Quenched free energy of a disordered copolymer at an interface

A directed polymer runs through four layers, and at each step stays, with weight x, or moves to an adjacent one. The new monomer gains the weight u in the first two layers or v in the last two. Steps are independently of type A with (u, v) = (5, 1) or B with (u, v) = (1, 5), equally likely, and x = 3 throughout. Bound γ = lim ⟨ln Z⟩/N = −βf per step.

Bounds are rounded outwards (lower ones down, upper ones up), as are the least and greatest ratios below. Gaps come from the printed numbers.

The state is the layer. From the old state (row) to the new (column), the transfer matrices are A = [15 5 0 0; 5 15 1 0; 0 5 3 1; 0 0 1 3] and B = [3 1 0 0; 1 3 5 0; 0 1 15 5; 0 0 5 15].

By Jensen, averaging Z itself bounds γ from above: (1/2)A + (1/2)B = [9 3 0 0; 3 9 3 0; 0 3 9 3; 0 0 3 9] has the characteristic polynomial λ⁴ − 36λ³ + 459λ² − 2430λ + 4455 and top eigenvalue (21 + 3√5)/2 ≈ 13.8541, so γ ≤ 2.6286. Multiplying each type's matrix by some c > 0 only adds ⟨ln c⟩ to γ, but can improve this annealed bound (Morita). Here that gains nothing. Such weights on runs of 2, 3 and 4 steps give 2.5905, 2.5834 and 2.5809. From below, ln Z is convex in the entries' logarithms, so each entry may be replaced by its geometric mean: [6.70820 2.23607 0 0; 2.23607 6.70820 2.23607 0; 0 2.23607 6.70820 2.23607; 0 0 2.23607 6.70820] has eigenvalue 10.3262, and γ ≥ 2.3346.

End the product of matrices with the column e = (1, 4, 1, 1), which doesn't change γ. A step M after the k steps W multiplies Z by a weighted mean of the ratios of WMe's components to We's, whatever came earlier. So the mean logarithms of the least and greatest ratio bound γ.
k = 0: Ae = (35, 66, 24, 4): 4 to 35; Be = (7, 18, 24, 20): 9/2 to 24. So (1/2) ln 4 + (1/2) ln(9/2) ≤ γ ≤ (1/2) ln 35 + (1/2) ln 24, or 1.445 ≤ γ ≤ 3.367.
k = 1: AAe = (855, 1189, 406, 36): 9 to 171/7; ABe = (195, 329, 182, 84): 329/66 to 21; BAe = (171, 353, 446, 180): 9 to 171/7; BBe = (39, 181, 478, 420): 39/7 to 21. So (1/2) ln 9 + (1/4) ln(329/66) + (1/4) ln(39/7) ≤ γ ≤ (1/2) ln(171/7) + (1/2) ln 21, or 1.929 ≤ γ ≤ 3.121.
k = 2: AAAe = (18770, 22516, 7199, 514): 257/18 to 21.954; AABe = (4570, 6092, 2275, 434): 5.123 to 217/18; ABAe = (4330, 6596, 3283, 986): 493/42 to 866/39; ABBe = (1490, 3388, 2759, 1738): 298/39 to 869/42; BAAe = (3754, 6452, 7459, 2570): 257/18 to 21.954; BABe = (914, 2092, 3479, 2170): 914/171 to 217/18; BBAe = (866, 3460, 7943, 4930): 493/42 to 866/39; BBBe = (298, 2972, 9451, 8690): 298/39 to 869/42. The unrounded ratios give 2.202 ≤ γ ≤ 2.928.
k = 3: AAAAe = (394130, 438789, 134691, 8741): 17.005 to 20.998; AAABe = (99010, 116505, 37719, 3577): 5.174 to 6.960; AABAe = (97930, 123873, 43815, 6241): 14.380 to 21.429; AABBe = (39290, 61029, 26955, 7973): 8.597 to 1139/62; ABAAe = (88570, 123009, 57207, 15169): 15.384 to 20.455; ABABe = (24170, 39429, 23067, 9989): 5.581 to 10.131; ABBAe = (30290, 64173, 46059, 22733): 13.079 to 20.329; ABBBe = (19330, 55521, 51903, 35521): 12.973 to 20.438; BAAAe = (78826, 122313, 133071, 43705): 17.005 to 20.998; BAABe = (19802, 34221, 42387, 17885): 5.274 to 6.960; BABAe = (19586, 40533, 60771, 31205): 14.380 to 21.429; BABBe = (7858, 25449, 53463, 39865): 8.597 to 1139/62; BBAAe = (17714, 60405, 131187, 75845): 15.384 to 20.455; BBABe = (4834, 24585, 65127, 49945): 5.581 to 10.131; BBBAe = (6058, 50961, 147255, 113665): 13.079 to 20.329; BBBBe = (3866, 56469, 188187, 177605): 12.973 to 20.438. The unrounded ratios give 2.361 ≤ γ ≤ 2.791.

Gaps are relative to the plain annealed bound's excess over the last row's midpoint, 0.0492.
k | sequences | γ ≥ | γ ≤ | gap | time
3 | 16 | 2.361 | 2.791 | 874% | <0.01 s
4 | 32 | 2.449 | 2.709 | 528% | <0.01 s
5 | 64 | 2.500 | 2.659 | 323% | <0.01 s
6 | 128 | 2.531 | 2.628 | 197% | <0.01 s
7 | 256 | 2.550 | 2.610 | 122% | <0.01 s
8 | 512 | 2.561 | 2.598 | 75% | <0.01 s
10 | 2,048 | 2.572 | 2.587 | 30% | 0.01 s
12 | 8,192 | 2.5768 | 2.5820 | 11% | 0.06 s
14 | 32,768 | 2.5784 | 2.5804 | 4.1% | 0.2 s
16 | 131,072 | 2.57907 | 2.57980 | 1.5% | 0.8 s
18 | 524,288 | 2.57929 | 2.57957 | 0.57% | 4 s

The periodic chain AB = [50 30 25 0; 30 51 90 5; 5 18 75 30; 0 1 30 50] grows at 2.4085 per step, below γ. Long pure stretches, with eigenvalues 20.1484 and 20.1484, give 3.0031, above γ.